Ground state of 10 particles with the Coulomb repulsion 1/r in a 2D harmonic trap

10 identical classical particles move in 2 dimensions, each with the energy U = ρ²/2 at distance ρ from the centre. Each of the 45 pairs adds v = 1/r, with r the straight-line distance. Enclose the lowest energy E₀ over all configurations.

Bounds, including the cost of any other n, are rounded outwards (lower ones down, upper ones up). Gaps come from the printed bounds.

The tangent in r² at r = 2.16 gives v ≥ 0.69444 − 0.049615r² (rounded outwards). As Σ_pairs r² ≤ 10 Σρ², each particle is left with U − 0.49615ρ² ≥ 0, and E₀ ≥ 31.24. A regular 10-gon at ρ = 1.57 has the distances 0.97, 1.846, 2.54, 2.986, 3.14. Unrounded, they give v = 1.03, 0.542, 0.394, 0.335, 0.318, with U = 1.2325, so E₀ ≤ 36.93.

The best of 600 numerical descents (2 mirror lines), with its particles grouped by ρ, and with distances and energies from the unrounded positions:
particles | ρ | azimuths φ (°) | nearest r | ΣU | Σv within
2 | 0.537 | 90 270 | 1.075 | 0.28873 | 0.93051
8 | 1.58 to 1.8 | 0 44 90 136 180 224 270 316 | 1.23 to 1.26 | 11.57694 | 13.20051
Pairs between rows add 9.60032. The total, verified and rounded up, gives E₀ ≤ 35.5971.

Let K(x, x′) = Σ_m K_m(ρ, ρ′) cos m(φ − φ′). If each K_m is a positive semidefinite form in a few functions of ρ, then Σ_ij K, with i = j included, is a sum of squares. Subtracting it and sharing the one-body terms among the pairs gives E₀ ≥ 45 min [v − 2K(x, x′) + W(x) + W(x′)] with W = [U − K(x, x)]/9. With functions adapted to the trial configuration above, a semidefinite program picks K at sampled positions, and the minimum is then bounded rigorously on small cells, and far out by the growth of U. Its dual, the relaxed optimum, is a pair distribution that no configuration need have. The table gives its (uncertified) particle count and mean ρ in zones cut midway between the rows above. Gaps are relative to 10a|v′(a)| = 8.13, with a = 1.23 the median nearest distance.
functions for m = 0, 1, … | relaxed optimum | lower bound | gap | seconds
3 1 1 | 0.94 at 0.41, 9.06 at 1.45 | 33.21 | 29% | 7.4
3 2 1 1 1 | 2.81 at 0.97, 7.19 at 1.6 | 34.687 | 11% | 7.5
5 3 2 2 2 1 1 | 2.13 at 0.58, 7.87 at 1.69 | 35.473 | 1.5% | 8.3
6 4 4 3 3 3 2 2 1 1 1 | 2.36 at 0.62, 7.64 at 1.73 | 35.5798 | 0.21% | 13
8 6 6 5 5 4 4 3 3 3 2 2 2 1 1 | 2.24 at 0.59, 7.76 at 1.72 | 35.5872 | 0.12% | 21

A harmonic costs nothing on a thin ring where its own sum vanishes. On the trial's largest row, the unrounded angles give Σ_ij cos m(φ − φ′) = 0, 0.03, 0, 0.0002, 0, 0.25, 0, 63.12, 0, 0.68, 0, 0.02, 0, 1.31 for m = 1 to 14. Of the best kernel's gap of 0.0099 (with shares from unrounded values), 50% is the trial's Σ_ij K, led by m = 4 (28%), m = 0 (16%) and m = 2 (3%). Passing from sampled positions to whole cells loses 20%, and the rest is pairs above the minimum.

The number n of particles with ρ < 1.0625 is 2 in the trial and 2.24 in the best kernel's relaxed optimum. Once n is fixed, pairs with two, one or no particles there can have separate minima. For n = 2 a new kernel gives 1 × 0.7575537 + 16 × 0.7903655 + 28 × 0.7925612 ≥ 35.5951. One more kernel is made for n = 0 to 1 together and one for n = 3 to 10 together (58 s in all), and each n takes the best bound from any kernel, the earlier ones included:
n | E, at least
0 | 35.8516
1 | 35.6835
2 | 35.5951
3 | 35.6125
4 | 35.6896
5 to 10 | 35.7768
Every ground state thus has n = 2, and any other n costs at least 0.015 more. In all, 35.5951 ≤ E₀ ≤ 35.5971, a gap of 0.025% against the tangent's 54%.